A two-dimensional donor in a lens-shaped cavity

Hard parabolas keep an electron to r + z < 2 and r − z < 2, with H = −½∇² − 1/r, in effective atomic units. Enclose E, the lowest level that is even in y, in the continuum (y, z) plane.

Bounds are rounded outwards (lower ones down, upper ones up), as are the least and greatest ratios before they are added. Gaps come from the printed numbers.

The cavity runs from z = −1 to 1, so the free atom gives E ≥ −2. The disc of radius 1 about the nucleus fits inside, so a local-energy bound in it gives E ≤ −1.349. The disc of radius 2 contains the cavity, so a local-energy bound in it gives E ≥ −1.982.

With ξ = r + z, η = r − z and ψ = f(ξ)g(η), r(H − ε)ψ/ψ = α(ξ) + β(η) − 1, where
  αf = −ξf″ − ½f′ − ½εξf,
  βg = −ηg″ − ½g′ − ½εηg.
For positive f and g that vanish at the wall, min α + min β ≥ 1 proves E ≥ ε, and max α + max β ≤ 1 proves E ≤ ε, since (H − ε)ψ/ψ then has one sign (Barta). Put ξ = 2t in f and η = 2t in g, with derivatives in t from now on. When a quotient's numerator and denominator are expanded in t^j(1 − t)^(n − j), it is a weighted mean of the ratios of their coefficients.

At ε = −2.1:
  αf = −½t f″ − 0.25f′ + 2.1t f, and a finite α needs f″(1) = −½f′(1),
  f = (1 − t)(8 − 8t + 5t² − t³) = 8 − 16t + 13t² − 6t³ + t⁴,
  α = (4 + 1.3t − 9.8t² + 10.5t³ − 2.1t⁴)/(8 − 8t + 5t² − t³),
  with ratios 4/8 ≈ 0.500, 17.3/24 ≈ 0.721, 18.1/29 ≈ 0.624, 10.8/17 ≈ 0.635, 3.9/4 ≈ 0.975.
  βg = −½t g″ − 0.25g′ + 2.1t g, and a finite β needs g″(1) = −½g′(1),
  g = (1 − t)(17 − 20t + 17t² − 8t³ + 2t⁴) = 17 − 37t + 37t² − 25t³ + 10t⁴ − 2t⁵,
  β = (9.25 − 10.55t + 5.5t² + 13.2t³ − 16.8t⁴ + 4.2t⁵)/(17 − 20t + 17t² − 8t³ + 2t⁴),
  with ratios 9.25/17 ≈ 0.544, 35.7/65 ≈ 0.549, 55.8/107 ≈ 0.521, 58.9/93 ≈ 0.633, 30.15/42 ≈ 0.718, 4.8/8 ≈ 0.600.
Since 0.50 + 0.52 > 1, E ≥ −2.1.

At ε = −1.2:
  αf = −½t f″ − 0.25f′ + 1.2t f,
  f = (1 − t)(8 − 8t + 5t² − t³) = 8 − 16t + 13t² − 6t³ + t⁴,
  α = (4 − 5.9t − 2.6t² + 6t³ − 1.2t⁴)/(8 − 8t + 5t² − t³),
  with ratios 4/8 ≈ 0.500, 10.1/24 ≈ 0.421, 3.7/29 ≈ 0.128, −0.9/17 ≈ −0.053, 0.3/4 ≈ 0.075.
  βg = −½t g″ − 0.25g′ + 1.2t g,
  g = (1 − t)(21 − 17t + 11t² − 4t³ + t⁴) = 21 − 38t + 28t² − 15t³ + 5t⁴ − t⁵,
  β = (9.5 − 7.3t + 3.35t² + 1.95t³ − 4.8t⁴ + 1.2t⁵)/(21 − 17t + 11t² − 4t³ + t⁴),
  with ratios 9.5/21 ≈ 0.452, 40.2/88 ≈ 0.457, 69.15/153 ≈ 0.452, 63.2/137 ≈ 0.461, 27.45/63 ≈ 0.436, 3.9/12 ≈ 0.325.
Since 0.50 + 0.47 < 1, E ≤ −1.2.

Polynomials fitted to flatten α and β do better, and are checked exactly. Numerical solutions guide the fits and each ε. The ranges are taken at ε ≈ E, and gaps are relative to the free level's binding 2. Degrees 2 and 3 gave no enclosure.
degree | range of α | range of β | lower | upper | relative gap | seconds
4 | 0.058 | 0.058 | −2.03 | −1.32 | 0.36 | 0.2
6 | 6.5e-4 | 6.5e-4 | −1.6393 | −1.6329 | 0.0032 | 0.1
8 | 3.3e-6 | 3.3e-6 | −1.636190 | −1.636157 | 1.7e-5 | 0.2
11 | 3.8e-10 | 3.8e-10 | −1.6361737724 | −1.6361737685 | 2.0e-9 | 0.2
α and β approach the separation constants 0.5000 and 0.5000 (uncertified).

Varying the limit on r + z:
limit on r + z | lower | upper
1.4 | −1.2062 | −1.2061
1.8 | −1.5457 | −1.5456
2 | −1.6362 | −1.6361
2.8 | −1.7894 | −1.7893